Spin-3/2 Ising model on the triangles-in-kagome lattice, with J₁, J₁′, h and D

The infinite triangles-in-kagome lattice has sites (2,0), (0,2), (2,2) of type A and (−1,−1), (2,−1), (1,1), (2,1), (−1,2), (1,2) of type B, repeated with periods (4,0) and (0,4), with metric R² = x² + xy + y². Each site has a doubled spin S = ±1 or ±3, and H = Σ J SᵢSⱼ + Σ D Sᵢ² − Σ h Sᵢ, counting each pair once, with couplings labelled by symmetry class.

class | R² | example | pairs per site
1 | 1 | (2,0) to (1,1), A–B | 4/3
1′ | 1 | (1,1) to (2,1), B–B | 2/3

Bound the ground-state energy per site, E₀, for (J₁, J₁′, h, D) = (3, 3, 1, 2), (4, 3, 1, 3) and (−8, 7, 2, 7).

With spatial averages M = ⟨S⟩, Q = ⟨S²⟩ and C = ⟨SᵢSⱼ⟩, the energy per site is E = (4/3)J₁C₁ + (2/3)J₁′C₁′ − (1/3)hM_A − (2/3)hM_B + (1/3)DQ_A + (2/3)DQ_B. An inequality that holds in every state of a small cluster can be averaged over all the cluster's symmetry images. That makes it a linear constraint on these moments in any configuration, periodic or not. Below, a, b, c, … are the values on a cluster's sites, in order, and brackets give the classes of their pairs. Each step adds a constraint that the last optimum violates, and minimizes E again. The steps were picked from a wider search, with the final certificate known.

For (3, 3, 1, 2), E = −(1/3)M_A − (2/3)M_B + (2/3)Q_A + (4/3)Q_B + 4C₁ + 2C₁′. Term by term, E ≥ −55 at the moments (M_A, M_B, Q_A, Q_B, C₁, C₁′) = (3, 3, 1, 1, −9, −9).
On the site a (1,1) [type B], ⟨(a−2)²⟩ = 4 − 4M_B + Q_B ≥ 1, as the sum is odd, so L₁ = 3 − 4M_B + Q_B ≥ 0. It was −8 at the last optimum; now linear programming gives E ≥ −161/3 at (3, 1, 1, 1, −9, −9).
On (2,0) [type A], (a−2)² ≥ 1 gives L₂ = 3 − 4M_A + Q_A ≥ 0. It was −8; now E ≥ −53 at (1, 1, 1, 1, −9, −9).
On (2,0), (1,1) [types AB; in class 1], (a+b−1)² ≥ 1 gives L₃ = −2M_A − 2M_B + Q_A + Q_B + 2C₁ ≥ 0. It was −20; now E ≥ −139/3 at (−3, −3, 5, 1, −9, −9).
On the sites of L₃, (a+b+1)² ≥ 1 gives L₄ = 2M_A + 2M_B + Q_A + Q_B + 2C₁ ≥ 0. It was −24; now E ≥ −37 at (−3, 3, 9, 9, −9, −9).
On (1,1), (2,1) [types BB; in class 1′], (a+b−1)² ≥ 1 gives L₅ = −2M_B + Q_B + C₁′ ≥ 0. It was −6; now E ≥ −36 at (0, 0, 9, 9, −9, −9).
On the equilateral triangle a (2,0), b (1,1), c (2,1) [types ABB; ab, ac in class 1; bc in 1′], (a+b+c)² ≥ 1 gives L₆ = −1 + Q_A + 2Q_B + 4C₁ + 2C₁′ ≥ 0. It was −28; now E ≥ −31/3 at (3, 2, 9, 9, −4, −5).
On the sites of L₆, (a+b+c−2)² ≥ 1 gives L₇ = 3 − 4M_A − 8M_B + Q_A + 2Q_B + 4C₁ + 2C₁′ ≥ 0. It was −24; now E ≥ −25/3 at (3, −1, 9, 9, −7, 1).
On the sites of L₆, ab + ac + bc ≥ −9 in all 4³ states, so L₈ = 9 + 2C₁ + C₁′ ≥ 0. It was −4; now E ≥ −17/3 at (3, −1, 9, 5, −5, 1).
The certificate is E + 17/3 = (7/12)L₆ + (1/12)L₇ + (2/3)L₈, in which no term is negative. From above, a search of periodic cells suggests S = −3 at (2,0), (1,2), (3,2); S = +3 at (2,1), (0,2), (2,3); otherwise S = +1, with periods (4,0), (0,4) (9-site cell). Per cell SᵢSⱼ sums to −36 over 12 and −18 over 6 pairs, and the moments are (1/3, 1/3, 19/3, 19/3, −3, −3), so E₀ = −17/3.
Relative to the ordering energy (a uniformly random configuration’s energy minus this one’s), 10 + 17/3 = 47/3, the gap went 315%, 306%, 302%, 260%, 200%, 194%, 30%, 17%, 0, and dropping one constraint reopens it to 50% (L₆), 8.5% (L₇) or 17% (L₈).

For (4, 3, 1, 3), E = −(1/3)M_A − (2/3)M_B + Q_A + 2Q_B + (16/3)C₁ + 2C₁′. With L₁ to L₈, E ≥ −26/3 at (−1, 1, 9, 5, −7, 5).
On the sites of L₃, a² + 3b² + 4ab ≥ 0 in all 4² states, so L₉ = Q_A + 3Q_B + 4C₁ ≥ 0. It was −4; now E ≥ −70/9 at (−1, 1, 19/3, 19/3, −19/3, 11/3).
On a (2,0), b (1,1), c (2,1), d (0,2), e (1,2), f (2,2) [types ABBABA], add these lines, whose means follow the arrows:
  3(a² + d² + f²) → 9Q_A
  4(b² + c² + e²) → 12Q_B
  6(ab + ac + bd + cf + de + ef) → 36C₁
  5(bc + be + ce) → 15C₁′
Over 4⁶ states the least sum is −20, so L₁₀ = 20 + 9Q_A + 12Q_B + 36C₁ + 15C₁′ ≥ 0. It was −20; now E ≥ −56/9 at (−1/3, 1, 9, 19/3, −7, 5).
The certificate is E + 56/9 = (1/12)L₇ + (1/6)L₈ + (1/6)L₉ + (1/9)L₁₀ + (1/4)(9 − Q_A). Take S = +1 at (1,1), (3,3); S = −3 at (2,0), (0,2), (2,2); otherwise S = +3, with periods (4,0), (0,4) (9-site cell). Per cell SᵢSⱼ sums to −84 over 12 and 30 over 6 pairs, and the moments are (−3, 7/3, 9, 19/3, −7, 5), so E₀ = −56/9.
Relative to the ordering energy, 15 + 56/9 = 191/9, the gap went 12%, 7.3%, 0, and dropping one constraint reopens it to 2.1% (L₇), 1.0% (L₈), 3.1% (L₉) or 7.3% (L₁₀).

For (−8, 7, 2, 7), E = −(2/3)M_A − (4/3)M_B + (7/3)Q_A + (14/3)Q_B − (32/3)C₁ + (14/3)C₁′. With L₁ to L₁₀, E ≥ −355/3 at (1, −3, 1, 1, 9, −7).
On the sites of L₃, (a−b−1)² ≥ 1 gives L₁₁ = −2M_A + 2M_B + Q_A + Q_B − 2C₁ ≥ 0. It was −24; now E ≥ −87 at (−3, 0, 3, 9, 9, −9).
On the sites of L₃, (a−b+1)² ≥ 1 gives L₁₂ = 2M_A − 2M_B + Q_A + Q_B − 2C₁ ≥ 0. It was −12; now E ≥ −75 at (0, 0, 9, 9, 9, −9).
On the sites of L₆, (b+c−a)² ≥ 1 gives L₁₃ = −1 + Q_A + 2Q_B − 4C₁ + 2C₁′ ≥ 0. It was −28; now E ≥ −47/3 at (3, 3, 9, 9, 9, 5).
On the sites of L₅, −3a − 3b + ab ≥ −9 in all 4² states, so L₁₄ = 9 − 6M_B + C₁′ ≥ 0. It was −4; now E ≥ −43/3 at (7/3, 7/3, 9, 9, 9, 5).
On the sites of L₁₀, add:
  3(a² + d² + f²) → 9Q_A
  4(b² + c² + e²) → 12Q_B
  −6(ab + ac + bd + cf + de + ef) → −36C₁
  5(bc + be + ce) → 15C₁′
Over 4⁶ states the least sum is −20, so L₁₅ = 20 + 9Q_A + 12Q_B − 36C₁ + 15C₁′ ≥ 0. It was −40; now E ≥ −77/9 at (3, 5/3, 9, 11/3, 5, 7/3).
The certificate is E + 77/9 = (2/5)L₁ + (2/15)L₁₁ + L₁₃ + (8/45)L₁₅ + (2/5)(3 − M_A) + (2/5)(9 − Q_A). Take S = +1 where y ≡ 1 mod 2; otherwise S = +3 (9-site cell). Per cell SᵢSⱼ sums to 60 over 12 and 14 over 6 pairs, which matches the optimum, so E₀ = −77/9.
Relative to the ordering energy, 35 + 77/9 = 392/9, the gap went 252%, 180%, 153%, 16%, 13%, 0, and dropping one constraint reopens it to 3.1% (L₁), 2.0% (L₁₁), 4.6% (L₁₃) or 13% (L₁₅). For general couplings the multipliers are (2h + 2D − 2J₁ − 4J₁′)/15 on L₁, (4D − 4J₁ − 8J₁′ − h)/15 on L₁₁, (6J₁ + 4J₁′ − h + 4D)/6 on L₁₃, (h − 6J₁ − 2J₁′ − 4D)/45 on L₁₅, (8J₁ + 16J₁′ + 7h − 8D)/15 on (3 − M_A) and (−14J₁ − 8J₁′ − h − 6D)/30 on (9 − Q_A). Varying h alone, the proof holds for 8/7 ≤ h ≤ 4.

The searches whose results were kept took 0.2 s.